Which operators carry a lower bound: 6 electrons in 6 orbitals of the singlet S[C]S

The singlet CH₂S₂ (SMILES S[C]S, with its heavy atoms numbered from the left). Bond lengths in Å: S3–H5 1.35. We keep 6 electrons in 6 localized RHF/6-31G orbitals, and freeze the other 34. Filled in the mean field: 1 = σ(S3–H5), 2 = sp(C), 3 = p(S3). Empty: 4 = p(C), 5 = σ*(S3–H5), 6 = outer sp(C). Outer orbitals lie beyond the valence shells.

Let a_p and b_p remove an up and a down electron from orbital p, and E_pq = a_p†a_q + b_p†b_q. Then H = Σ h_pq E_pq + ½ Σ (pq|rs) (E_pq E_rs − δ_qr E_ps) is defined by these rounded integrals, with h_pq = h_qp and (pq|rs) = (qp|rs) = (rs|pq). Any others are set to zero. That can drop small repulsion integrals. With that and the rounding, this H is only a model of the active space. Energies are in millihartree.
h11 = −2498, h22 = −2074, h33 = −2150, h44 = −1875, h55 = −1756, h66 = −1047, h12 = 67, h15 = −140, h16 = 7, h25 = 12, h26 = 247, h34 = −3, h56 = 4
(11|11) = 603, (11|22) = 214, (11|33) = 375, (11|44) = 252, (11|55) = 533, (11|66) = 202, (22|22) = 648, (22|33) = 274, (22|44) = 495, (22|55) = 233, (22|66) = 547, (33|33) = 439, (33|44) = 313, (33|55) = 364, (33|66) = 253, (44|44) = 516, (44|55) = 257, (44|66) = 431, (55|55) = 516, (55|66) = 218, (66|66) = 501
(12|12) = 3, (13|13) = 24, (14|14) = 4, (15|15) = 137, (16|16) = 3, (23|23) = 7, (24|24) = 62, (25|25) = 16, (26|26) = 116, (34|34) = 53, (35|35) = 17, (36|36) = 3, (45|45) = 4, (46|46) = 18, (56|56) = 11
(11|12) = 4, (11|15) = −45, (11|16) = −9, (11|25) = −38, (11|26) = −22, (11|34) = −54, (11|56) = 35, (22|12) = −5, (22|15) = 30, (22|16) = −2, (22|25) = 66, (22|26) = −144, (22|34) = 85, (22|56) = −46, (33|12) = −12, (33|15) = 71, (33|16) = 4, (33|25) = −11, (33|26) = −30, (33|34) = −50, (33|56) = 7, (44|12) = −8, (44|15) = 35, (44|16) = −2, (44|25) = 37, (44|26) = −118, (44|34) = 77, (44|56) = −31, (55|12) = 5, (55|15) = −54, (55|16) = −9, (55|25) = −34, (55|26) = −25, (55|34) = −46, (55|56) = 31, (66|12) = −4, (66|15) = 27, (66|16) = −2, (66|25) = 52, (66|26) = −104, (66|34) = 68, (66|56) = −37
(12|15) = −17, (12|56) = 2, (13|14) = −10, (13|23) = −3, (13|24) = 2, (13|35) = 17, (13|45) = −7, (14|24) = −2, (14|35) = −7, (14|45) = 3, (15|16) = 15, (15|25) = 11, (15|26) = −3, (15|34) = −15, (15|56) = −11, (16|26) = 2, (16|34) = −3, (23|24) = 19, (23|35) = −2, (23|45) = 3, (23|46) = −4, (24|35) = 2, (24|36) = −2, (24|45) = 6, (24|46) = −16, (25|26) = −24, (25|34) = 18, (25|56) = −11, (26|34) = −29, (26|56) = 23, (34|56) = −15, (35|45) = −6, (36|46) = 5, (45|46) = −3

E₀ is the lowest energy of this finite-basis H for 6 electrons with total spin 0. ⟨H⟩ is linear in the moments γ_pq = ⟨E_pq⟩ and Γ(pq|rs) = ⟨E_pq E_rs⟩ − δ_qr γ_ps, the spin-free one- and two-electron reduced density matrices (RDMs). As H is real, we can take the state to be real, with γ_pq = γ_qp and Γ(pq|rs) = Γ(rs|pq) = Γ(qp|sr). Minimizing ⟨H⟩ over all values of the moments that meet a chosen set of necessary conditions is a semidefinite program, and gives a lower bound (the variational 2-RDM method, or bootstrap).

Our operators are the excitations E_pq, the triplet excitations M_pq = √6 b_p†a_q, the singlet pairs S_pq = b_q a_p + b_p a_q, the triplet pairs T_pq = √6 a_q a_p, the hole pairs S† and T†, and c_p = √2 a_p and c†. The square roots only clear fractions. Averaging a state over all directions of its spin leaves γ and Γ unchanged, so we always do so, for trial states too. Then γ and Γ determine the averages of our operators' products. Normal ordering gives
⟨E_pq†E_rs⟩ = δ_pr γ_qs + Γ(qp|rs)
⟨M_pq†M_rs⟩ = 3δ_pr γ_qs − Γ(qp|rs) − 2Γ(qs|rp)
⟨S_pq†S_rs⟩ = Γ(pr|qs) + Γ(ps|qr)
⟨T_pq†T_rs⟩ = Γ(pr|qs) − Γ(ps|qr)
For holes, add 2δ_pq w_rs + 2δ_rs w_pq − δ_ps w_rq − δ_rq w_ps to each Γ(pq|rs), where w = δ − γ.

The N-representability conditions that we impose are:
- Sum rules, two for the number of electrons and one for the total spin: R = Σ γ_pp − 6, R_pq = Σ_r Γ(pq|rr) − 5γ_pq and V_pq = Σ_r Γ(pr|rq) + γ_pq are zero.
- Box bounds: 0 ≤ γ_pp ≤ 2, 0 ≤ Γ(pp|qq) ≤ 4, and any other γ is within ±1 and Γ within ±2.
- ⟨A†A⟩ ≥ 0 for each single operator A above.
- The square O†O has ⟨O†O⟩ ≥ 0 for every real combination O of the operators in a chosen basis, so that their moment matrix ⟨A†B⟩ is positive semidefinite. It has a block for each type of operator, and the constant 1 counts as type E. Complete blocks give the P (S, T), Q (S†, T†) and G (E, M) conditions.

This H is small enough to diagonalize, so we do that first. To make a trial state, we take the main kets of the exact lowest state, and optimize and round their amplitudes. This trial state, which we don't normalize, gives an upper bound. In its kets, pq creates the singlet pair a_p†b_q† + a_q†b_p†, and pp creates a_p†b_p†.
ψ = 200|11 22 33⟩ − 24|11 33 44⟩ − 19|22 33 55⟩ − 12|11 22 44⟩ − 12|11 33 66⟩ + 6|11 22 34⟩ − 6|11 25 34⟩ + 4|11 26 34⟩ − 3|11 22 55⟩ + 3|11 33 56⟩ + 3|12 33 55⟩ − 2|11 25 33⟩ − 2|11 33 55⟩ − 2|13 22 45⟩ − 2|22 33 56⟩ + 2|33 44 55⟩ − |11 24 35⟩ − |11 26 44⟩ + |22 44 55⟩ + |33 55 66⟩
Its energy is U ≈ −8406.901, and its correlation energy, counted from its first ket, is 37. The orbitals hold 1.98, 1.96, 1.99, 0.04, 0.02 and 0.01 electrons. By the gap we mean U minus the lower bound, and by a gain or loss a rise or fall of the lower bound. We also use E₀ to judge our progress and decide when to stop.

We start with all 157 operators in the basis. The bound is then −8411.45, and the gap is 4.55. Adding the T1 and T2 conditions as well, ⟨O†O + OO†⟩ ≥ 0 for every cubic O, would leave 0.701. The question is which of our operators the bound needs, if we let the gap grow to a limit of about 14. Choices are made before rounding, and ties or very near ties are broken arbitrarily. Gains, losses and computed bounds follow from the rounded gaps, so a very small gain or loss shows as zero. Moments, matrix entries, weights and other diagnostics are each rounded from unrounded values, so they can disagree in the last digits, or show as zero when small. Numbers are computed in floating point unless they are called proved. Proved bounds are rounded outwards, and the windows between them come from the printed numbers, as do percentages. By the minimizer we mean the optimal moments, taken near their analytic centre if they aren't unique.

Leaving aside the smallest blocks:
block | operators | gap without it | gap with no other block
E | 37 | 53.8 | 50.5
M | 36 | 7.30 | 937
S | 21 | 5.77 | 2975
S† | 21 | 8.69 | 3061
T | 15 | 4.96 | 8767
T† | 15 | 4.70 | 8767

The dual solution is a certificate: it writes ⟨H⟩ as the bound plus nonnegative terms, such as weighted squares. A term's slack is its value in ψ, so the slacks add up to the gap and show where the bound, or ψ, falls short. In a tight certificate, an operator's square can therefore have a large weight only if the operator nearly annihilates ψ. A certificate's split into squares isn't unique, so squares that we quote in different places can come from different splits.

These are some of the certificate's main squares:
weight | operator | slack
386 | E26 + 0.2 E11 + 0.2 E55 − 0.69 + … | 0.29
287 | E15 + 0.15 E16 + 0.1 E51 − 0.32 + … | 0.24
263 | E11 + 0.99 E55 + 0.37 E33 − 2.6 + … | 1.17
107 | M15 − 0.32 M33 − 0.29 M44 − 0.27 M66 + … | 0.20
69 | S22† + 0.22 S34† + 0.14 S44† + 0.13 S33† + … | 0.17
58 | E34 + 0.22 E25 + 0.18 E56 + 0.3 + … | 0.32
The sum E11 + E55 counts the electrons in σ(S3–H5) and σ*(S3–H5) together, and that number fluctuates much less than its parts: its variance is 0.0055 in ψ, against 0.037 for E11 alone.
To see why E15 and E51 go together, note that E15|22 33 55⟩ = E51|11 22 33⟩. These kets have amplitudes −19 and 200 in ψ, so they cancel in E15 + 0.095 E51. Its square averages to 0.00092 in ψ, against 0.018 for E15 alone.
The sum E11 + E55 counts the electrons in σ(S3–H5) and σ*(S3–H5) together, and that number fluctuates much less than its parts: its variance is 0.0055 in ψ, against 0.042 for E55 alone.

Losses from leaving out sum rules instead: the R_pp → 0.00; the other R_pq → 0.00; the spin rules → 0.05; all but R → 0.26.

We first remove the whole of blocks c and c†, which leaves a gap of 4.55. We then try removing each operator in turn, and drop E41, E66, M11, M13, M31, S13, S14, S16, S23, S24, S35, S36, S45, S46, S12†, S16†, T13, T14, T15, T23, T24, T35, T36, T45, T46, T56, T12†, T13†, T23†, T26† and T56†, which add little. That leaves a gap of 4.62. From here we remove one operator at a time. Removing an operator is like adding an infinite ε to its diagonal entry in the moment matrix. As ε grows, the bound falls at the rate Z, the operator's diagonal entry in the certificate's Gram matrix. But Z shrinks as other operators take over, at first over the range r = −Z/(dZ/dε). So Zr is a rough guide to the loss. It is usually too low, and far too low if the others can't take over fully. One extra solve gives Z and r for every operator, from the interior-point solver's Hessian on the central path at a barrier weight of gap/200. The first time, we try every removal by solving again. After that we try the four with the least Zr, five at random, and those that lost least when last tried. We take the one that loses least, and the tables show it with a random sample of the others that we tried.

Next we remove these, with the gap after each: S14† → 4.63; M54 → 4.64; M41 → 4.65; E63 → 4.66; S46† → 4.67; S26† → 4.68; M63 → 4.70; M64 → 4.71; M45 → 4.73; T12 → 4.75; T16† → 4.77; M23 → 4.80; M46 → 4.81; M32 → 4.82; E13 → 4.84; M36 → 4.85; M14 → 4.86; E54 → 4.87; S12 → 4.90.

With 95 operators left, the gap is 4.90. We try 13 removals, and show 5.
operator | Z | r | Zr | loss
E52 | 0.86 | 1.4 | 1.2 | 2.27
M25 | 1.4 | 0.033 | 0.046 | 0.05
M65 | 0.66 | 0.070 | 0.046 | 0.04
S22 | 0.75 | 0.92 | 0.69 | 1.30
T16 | 1.3 | 0.041 | 0.053 | 0.06
We remove M65, which moves an electron from σ*(S3–H5) to outer sp(C) and flips its spin.

With 94 operators left, the gap is 4.94. We try 12 removals, and show 8.
operator | Z | r | Zr | loss
E32 | 13 | 0.013 | 0.17 | 0.11
E42 | 0.70 | 0.45 | 0.32 | 8.23
E44 | 1.8 | 0.018 | 0.032 | 0.05
E53 | 0.047 | 1.0 | 0.047 | 0.06
M21 | 0.59 | 0.10 | 0.059 | 0.05
S55 | 16 | 0.0067 | 0.11 | 2.24
T35† | 7.9 | 0.033 | 0.26 | 0.17
T46† | 0.012 | 3.3 | 0.040 | 0.03
We remove T46†, which puts a triplet pair into p(C) and outer sp(C).

With 93 operators left, the gap is 4.97. We try 15 removals, and show 6.
operator | Z | r | Zr | loss
E44 | 1.8 | 0.018 | 0.032 | 0.05
M25 | 1.5 | 0.032 | 0.048 | 0.06
S11 | 0.19 | 0.44 | 0.084 | 0.11
S15 | 10 | 0.0055 | 0.055 | 0.06
S44 | 12 | 0.017 | 0.20 | 2.19
T25† | 0.55 | 0.084 | 0.046 | 0.06
We remove E44, which counts the electrons in p(C). That makes the constant matter more: its loss rises from 11.41 to 54.1.

Next we remove these, with the gap after each: E53 → 5.07; T25† → 5.12; T15† → 5.12; T34† → 5.12; E35 → 5.17.

With 87 operators left, the gap is 5.17. We try 13 removals, and show 7.
operator | Z | r | Zr | loss
M21 | 0.66 | 0.10 | 0.066 | 0.06
M52 | 0.062 | 3.2 | 0.20 | 0.29
S25 | 6.2 | 0.016 | 0.10 | 0.12
S33 | 0.11 | 1.5 | 0.17 | 0.24
S56 | 9.3 | 0.0053 | 0.049 | 0.11
T16 | 1.3 | 0.040 | 0.052 | 0.05
T34 | 0.69 | 0.13 | 0.090 | 0.13
We remove T16, which takes a triplet pair from σ(S3–H5) and outer sp(C).
The new minimizer has Γ(13|64) = 0.018 (0.000 in ψ; coefficient 0 in ⟨H⟩) and Γ(12|66) = −0.0018 (0.0000 in ψ; coefficient −8 in ⟨H⟩, counting every term with this moment). For A = T26, B = T16, C = T25 and D = T34,
⟨A†A⟩ = Γ(22|66) − Γ(26|62) = 0.00081
⟨A†B⟩ = Γ(12|66) − Γ(16|62) = −0.0036, ⟨B†B⟩ = Γ(11|66) − Γ(16|61) = 0.032
⟨A†C⟩ = Γ(22|56) − Γ(25|62) = 0.0045, ⟨B†C⟩ = Γ(12|65) − Γ(15|62) = 0.0034, ⟨C†C⟩ = Γ(22|55) − Γ(25|52) = 0.030
⟨A†D⟩ = Γ(23|64) − Γ(24|63) = 0.0030, ⟨B†D⟩ = Γ(13|64) − Γ(14|63) = 0.016, ⟨C†D⟩ = Γ(23|54) − Γ(24|53) = −0.001, ⟨D†D⟩ = Γ(33|44) − Γ(34|43) = 0.074
So O = A + 0.2B − 0.2C − 0.1D has ⟨O†O⟩ = −0.00076, against 0.0024 in ψ.

With 86 operators left, the gap is 5.22. We try 10 removals, and show 7.
operator | Z | r | Zr | loss
E26 | 327 | 0.023 | 7.5 | 24.06
E31 | 4.3 | 0.045 | 0.19 | 20.01
E36 | 15 | 0.0040 | 0.060 | 0.07
E45 | 5.7 | 0.0081 | 0.046 | 0.07
M16 | 5.1 | 0.020 | 0.10 | 0.34
M21 | 0.67 | 0.10 | 0.067 | 0.06
T14† | 3.1 | 0.040 | 0.12 | 0.12
We remove M21, which moves an electron from σ(S3–H5) to sp(C) and flips its spin.
The new minimizer has γ33 = 1.972 (1.986 in ψ) and Γ(34|43) = −0.013 (−0.022 in ψ; coefficient 53 in ⟨H⟩). For A = M33, B = M44, C = M12 and D = M21,
⟨A†A⟩ = 3γ33 − 3Γ(33|33) = 0.0371
⟨A†B⟩ = −Γ(33|44) − 2Γ(34|43) = −0.0346, ⟨B†B⟩ = 3γ44 − 3Γ(44|44) = 0.0378
⟨A†C⟩ = −Γ(12|33) − 2Γ(13|32) = 0.0106, ⟨B†C⟩ = −Γ(12|44) − 2Γ(14|42) = 0.0016, ⟨C†C⟩ = 3γ22 − 2Γ(11|22) − Γ(12|21) = 0.030
⟨A†D⟩ = −Γ(12|33) − 2Γ(13|32) = 0.0106, ⟨B†D⟩ = −Γ(12|44) − 2Γ(14|42) = 0.0016, ⟨C†D⟩ = −3Γ(12|12) = −0.019, ⟨D†D⟩ = 3γ11 − 2Γ(11|22) − Γ(12|21) = 0.096
So O = A + 0.9B − 0.5C − 0.2D has ⟨O†O⟩ = −0.0039, against 0.020 in ψ.

Next we remove these, with the gap after each: E36 → 5.35; S36† → 5.42; E64 → 5.45; E32 → 5.52; E46 → 5.60; M25 → 5.71; M53 → 5.85; M24 → 5.89; M35 → 5.89; M42 → 5.89.

With 75 operators left, the gap is 5.89. We try 11 removals, and show 6.
operator | Z | r | Zr | loss
E45 | 2.0 | 0.021 | 0.042 | 0.05
M33 | 20 | 0.0084 | 0.17 | 0.35
M61 | 0.021 | 4.7 | 0.10 | 0.14
S15 | 10 | 0.0079 | 0.079 | 0.16
S34 | 1.4 | 0.061 | 0.085 | 25.1
T36† | 1.7 | 0.075 | 0.13 | 0.16
We remove E45, which moves an electron from σ*(S3–H5) to p(C).
The new minimizer has Γ(13|23) = 0.033 (0.000 in ψ; coefficient −6 in ⟨H⟩), Γ(23|54) = −0.023 (−0.009 in ψ; coefficient 6 in ⟨H⟩), Γ(45|54) = −0.017 (0.000 in ψ; coefficient 4 in ⟨H⟩), γ11 = 1.978, γ33 = 1.970, γ55 = 0.030, Γ(13|31) = −1.948, Γ(13|45) = 0.011 and Γ(23|32) = −1.932. For O = E45 + 0.9 E23 − 0.9 E31,
⟨O†O⟩ = [γ55 + Γ(45|54)] + 0.81[γ33 + Γ(23|32)] + 0.81[γ11 + Γ(13|31)] + 1.8Γ(23|54) − 1.8Γ(13|45) − 1.62Γ(13|23) = 0.013 + 0.031 + 0.024 − 0.041 − 0.020 − 0.053 = −0.046, against 0.041 in ψ.

With 74 operators left, the gap is 5.94. We try 9 removals, and show 5.
operator | Z | r | Zr | loss
E33 | 67 | 0.18 | 12 | 449
M16 | 4.9 | 0.017 | 0.083 | 0.34
M61 | 0.021 | 4.8 | 0.10 | 0.14
M62 | 0.30 | 1.8 | 0.54 | 0.96
T36† | 1.7 | 0.075 | 0.13 | 0.15
We remove M61, which moves an electron from σ(S3–H5) to outer sp(C) and flips its spin.

With 73 operators left, the gap is 6.08. We try 9 removals, and show 5.
operator | Z | r | Zr | loss
E26 | 318 | 0.028 | 8.9 | 75.5
M16 | 5.4 | 0.016 | 0.086 | 0.27
S15 | 10 | 0.0081 | 0.081 | 0.18
S56 | 11 | 0.0054 | 0.059 | 3.13
T36† | 1.7 | 0.075 | 0.13 | 0.15
We remove T36†, which puts a triplet pair into p(S3) and outer sp(C).
The new minimizer has γ44 = 0.053 (0.042 in ψ) and Γ(23|45) = −0.014 (−0.004 in ψ; coefficient 6 in ⟨H⟩). For A = T24†, B = T35†, C = T36† and D = T45†,
⟨A†A⟩ = 6 − 3γ22 − 3γ44 + Γ(22|44) − Γ(24|42) = 0.026
⟨A†B⟩ = Γ(23|45) − Γ(25|43) = −0.0268, ⟨B†B⟩ = 6 − 3γ33 − 3γ55 + Γ(33|55) − Γ(35|53) = 0.062
⟨A†C⟩ = Γ(23|46) − Γ(26|43) = 0.034, ⟨B†C⟩ = −3γ56 + Γ(33|56) − Γ(35|63) = 0.004, ⟨C†C⟩ = 6 − 3γ33 − 3γ66 + Γ(33|66) − Γ(36|63) = 0.080
⟨A†D⟩ = 3γ25 + Γ(24|45) − Γ(25|44) = −0.13, ⟨B†D⟩ = −3γ34 + Γ(34|55) − Γ(35|54) = −0.24, ⟨C†D⟩ = Γ(34|65) − Γ(35|64) = 0.00, ⟨D†D⟩ = 6 − 3γ44 − 3γ55 + Γ(44|55) − Γ(45|54) = 5.82
So O = A + 0.6B − 0.4C + 0.05D has ⟨O†O⟩ = −0.013, against 0.024 in ψ.

Next we remove these, with the gap after each: M16 → 6.37; S15 → 6.59; E21 → 6.74.

With 69 operators left, the gap is 6.74. We try 14 removals, and show 7.
operator | Z | r | Zr | loss
E22 | 3.8 | 0.068 | 0.26 | 1.26
S11 | 0.25 | 0.69 | 0.17 | 0.25
S34 | 1.5 | 0.070 | 0.11 | 25.2
S24† | 30 | 0.0089 | 0.27 | 0.27
S25† | 3.1 | 0.077 | 0.24 | 3.16
S35† | 7.8 | 0.020 | 0.16 | 2.06
T45† | 0.070 | 3.0 | 0.21 | 0.25
We remove T45†, which puts a triplet pair into p(C) and σ*(S3–H5).
The new minimizer has γ44 = 0.056 (0.042 in ψ) and γ12 = −0.010 (−0.002 in ψ; coefficient 134 in ⟨H⟩). For A = T24†, B = T35†, C = T14† and D = T45†,
⟨A†A⟩ = 6 − 3γ22 − 3γ44 + Γ(22|44) − Γ(24|42) = 0.028
⟨A†B⟩ = Γ(23|45) − Γ(25|43) = −0.0316, ⟨B†B⟩ = 6 − 3γ33 − 3γ55 + Γ(33|55) − Γ(35|53) = 0.065
⟨A†C⟩ = −3γ12 + Γ(12|44) − Γ(14|42) = 0.010, ⟨B†C⟩ = Γ(13|45) − Γ(15|43) = 0.019, ⟨C†C⟩ = 6 − 3γ11 − 3γ44 + Γ(11|44) − Γ(14|41) = 0.034
⟨A†D⟩ = 3γ25 + Γ(24|45) − Γ(25|44) = −0.167, ⟨B†D⟩ = −3γ34 + Γ(34|55) − Γ(35|54) = −0.268, ⟨C†D⟩ = 3γ15 + Γ(14|45) − Γ(15|44) = 0.03, ⟨D†D⟩ = 6 − 3γ44 − 3γ55 + Γ(44|55) − Γ(45|54) = 5.80
So O = A + 0.8B − 0.6C + 0.1D has ⟨O†O⟩ = −0.021, against 0.063 in ψ.

With 68 operators left, the gap is 6.99. We try 11 removals, and show 8.
operator | Z | r | Zr | loss
E52 | 1.1 | 1.5 | 1.7 | 3.16
M44 | 39 | 0.018 | 0.70 | 1.53
M56 | 8.6 | 0.033 | 0.28 | 12.77
S11 | 0.22 | 0.70 | 0.15 | 0.24
S56 | 13 | 0.0078 | 0.10 | 2.92
S24† | 32 | 0.0082 | 0.26 | 0.12
S66† | 0.44 | 2.1 | 0.92 | 1.56
T34 | 0.53 | 0.11 | 0.058 | 11.96
We remove S24†, which puts a singlet pair into sp(C) and p(C).
The new minimizer has Γ(23|42) = −0.09 (−0.05 in ψ; coefficient 38 in ⟨H⟩) and γ34 = 0.087 (0.055 in ψ; coefficient −6 in ⟨H⟩). For A = S24†, B = S35† and C = S23†,
⟨A†A⟩ = 2 − γ22 − γ44 + Γ(22|44) + Γ(24|42) = 0
⟨A†B⟩ = Γ(23|45) + Γ(25|43) = 0.009, ⟨B†B⟩ = 2 − γ33 − γ55 + Γ(33|55) + Γ(35|53) = 0.010
⟨A†C⟩ = −γ34 + Γ(22|34) + Γ(23|42) = −0.009, ⟨B†C⟩ = −γ25 + Γ(23|35) + Γ(25|33) = 0.012, ⟨C†C⟩ = 2 − γ22 − γ33 + Γ(22|33) + Γ(23|32) = 0.023
So O = A − 0.7B + 0.5C has ⟨O†O⟩ = −0.019, against 0.010 in ψ.

Next we remove T14†, which leaves a gap of 7.30.

With 66 operators left, the gap is 7.30. We try 13 removals, and show 5.
operator | Z | r | Zr | loss
S11 | 0.25 | 0.75 | 0.19 | 0.24
S34 | 1.5 | 0.071 | 0.11 | 25.1
S44 | 14 | 0.030 | 0.42 | 84.4
S44† | 1.9 | 3.1 | 5.9 | 16.93
S56† | 0.21 | 1.5 | 0.32 | 0.45
We remove S11, which takes a singlet pair from σ(S3–H5).
The new minimizer has Γ(35|45) = 0.013 (−0.001 in ψ; coefficient −12 in ⟨H⟩) and Γ(35|35) = −0.10 (−0.03 in ψ; coefficient 17 in ⟨H⟩). For A = S55, B = S34, C = S11 and D = S33,
⟨A†A⟩ = 2Γ(55|55) = 0.052
⟨A†B⟩ = 2Γ(35|45) = 0.026, ⟨B†B⟩ = Γ(33|44) + Γ(34|43) = 0.051
⟨A†C⟩ = 2Γ(15|15) = −0.397, ⟨B†C⟩ = 2Γ(13|14) = 0.00, ⟨C†C⟩ = 2Γ(11|11) = 3.95
⟨A†D⟩ = 2Γ(35|35) = −0.201, ⟨B†D⟩ = 2Γ(33|34) = 0.20, ⟨C†D⟩ = 2Γ(13|13) = 0.02, ⟨D†D⟩ = 2Γ(33|33) = 3.90
So O = A − 0.6B + 0.1C + 0.1D has ⟨O†O⟩ = −0.026, against 0.034 in ψ.

With 65 operators left, the gap is 7.54. We try 12 removals, and show 6.
operator | Z | r | Zr | loss
M52 | 0.064 | 3.3 | 0.21 | 0.31
S33 | 0.14 | 1.5 | 0.21 | 0.37
S34 | 1.9 | 0.074 | 0.14 | 25.0
S56 | 12 | 0.0073 | 0.088 | 2.94
S56† | 0.23 | 1.6 | 0.37 | 0.58
T34 | 0.55 | 0.11 | 0.061 | 11.96
We remove M52, which moves an electron from sp(C) to σ*(S3–H5) and flips its spin.
The new minimizer has Γ(11|55) = 0.020 (0.010 in ψ) and Γ(13|45) = 0.016 (0.005 in ψ; coefficient −14 in ⟨H⟩). For A = M15, B = M34, C = M51 and D = M52,
⟨A†A⟩ = 3γ55 − 2Γ(11|55) − Γ(15|51) = 0.0674
⟨A†B⟩ = −2Γ(13|45) − Γ(15|43) = −0.0276, ⟨B†B⟩ = 3γ44 − 2Γ(33|44) − Γ(34|43) = 0.060
⟨A†C⟩ = −3Γ(15|15) = 0.596, ⟨B†C⟩ = −2Γ(14|35) − Γ(15|34) = −0.172, ⟨C†C⟩ = 3γ11 − 2Γ(11|55) − Γ(15|51) = 5.90
⟨A†D⟩ = −3Γ(15|25) = 0.184, ⟨B†D⟩ = −2Γ(24|35) − Γ(25|34) = 0.156, ⟨C†D⟩ = 3γ12 − 2Γ(12|55) − Γ(15|52) = −0.01, ⟨D†D⟩ = 3γ22 − 2Γ(22|55) − Γ(25|52) = 5.82
So O = A + 0.3B − 0.1C − 0.04D has ⟨O†O⟩ = −0.0029, against 0.0050 in ψ.

With 64 operators left, the gap is 7.85. We try 15 removals, and show 6.
operator | Z | r | Zr | loss
E61 | 0.15 | 1.7 | 0.26 | 0.46
S33 | 0.15 | 1.5 | 0.23 | 0.44
S34 | 1.9 | 0.072 | 0.14 | 24.9
S56 | 14 | 0.0085 | 0.12 | 2.91
S13† | 39 | 0.019 | 0.74 | 1.15
S45† | 0.38 | 2.5 | 1.0 | 8.67
We remove S33, which takes a singlet pair from p(S3).

Next we remove E61, which leaves a gap of 8.80.

With 62 operators left, the gap is 8.80. We try 14 removals, and show 6.
operator | Z | r | Zr | loss
M43 | 0.26 | 2.2 | 0.57 | 0.96
M44 | 49 | 0.029 | 1.4 | 2.09
M55 | 30 | 0.013 | 0.39 | 2.00
T25 | 4.9 | 0.12 | 0.59 | 5.22
T26 | 132 | 0.010 | 1.3 | 9.26
T34 | 0.67 | 0.10 | 0.067 | 11.94
We remove M43, which moves an electron from p(S3) to p(C) and flips its spin.

Next we remove M51, which leaves a gap of 10.46.

With 60 operators left, the gap is 10.46. We try 11 removals, and show 8.
operator | Z | r | Zr | loss
E22 | 5.0 | 0.11 | 0.55 | 3.93
E65 | 3.9 | 0.076 | 0.30 | 12.47
S25 | 5.1 | 0.043 | 0.22 | 1.60
S34 | 2.5 | 0.077 | 0.19 | 25.6
S55 | 4.1 | 0.071 | 0.29 | 1.86
S56 | 17 | 0.012 | 0.20 | 2.98
S11† | 149 | 0.085 | 13 | 83.6
S56† | 0.28 | 2.2 | 0.62 | 1.41
We remove S56†, which puts a singlet pair into σ*(S3–H5) and outer sp(C).

Next we remove S25, which leaves a gap of 13.64.

Every removal that we try now would take the gap past our limit, so we stop. A check of all the removals shows that the cheapest, of S55, would raise it to 15.51. We end with these 58 operators, for which the bound is −8420.54 and the gap is 13.64:
Block E: all but E13, E21, E32, E35, E36, E41, E44, E45, E46, E53, E54, E61, E63, E64 and E66
Block M: M12, M15, M22, M26, M33, M34, M44, M55, M56, M62, M66
Block S: S22, S26, S34, S44, S55, S56, S66
Block S†: all but S12†, S14†, S16†, S24†, S26†, S36†, S46† and S56†
Block T: T25, T26, T34
Block T†: T24†, T35†

Losses don't add. Two operators that can stand in for each other lose more together than the sum, and two that need each other lose less. We try a random 40 of the 913 pairs that share an orbital or a block. These are the three that lose most relative to the sum, the two that lose least, and two more at random:
A | B | without A | without B | without both
E15 | S11† | 55.5 | 82.4 | 376
E26 | E62 | 122.4 | 15.83 | 557
E43 | E62 | 25.7 | 15.83 | 141.3
E43 | S34 | 25.7 | 25.7 | 52.9
M12 | M15 | 17.3 | 60.8 | 78.0
S22 | S66 | 2.00 | 18.9 | 19.4
T25 | T26 | 4.99 | 9.05 | 12.97

The sum-of-squares certificate for the conditions that we chose, rounded to rational numbers and verified in exact arithmetic, proves E₀ ≥ −8420.54. These are some of its main squares:
weight | operator | slack
351 | E26 + 0.22 E55 + 0.2 E33 − 0.75 + … | 0.8
273 | E15 + 0.31 E16 − 0.24 E11 + 0.4 + … | 0.9
236 | E55 + 0.97 E11 + 0.45 E33 − 2.67 + … | 1.4
169 | S11† + 0.13 S15† + 0.1 S55† − 0.04 S25† + … | 0.2
132 | M22 + 0.8 M44 + 0.76 M66 + 0.69 M33 + … | 0.7
88 | S22† + 0.14 S25† + 0.14 S44† + 0.1 S34† + … | 0.6
Since E26 takes an electron from the nearly empty outer sp(C), it nearly annihilates ψ, and its square averages to only 0.011 there.

With the trial state, we have proved −8420.54 ≤ E₀ ≤ −8406.90, a window of 13.64, or 37% of ψ's correlation energy. Our earlier diagonalization gave E₀ ≈ −8407.57, so the lower bound is off by 12.97 and the upper by 0.67.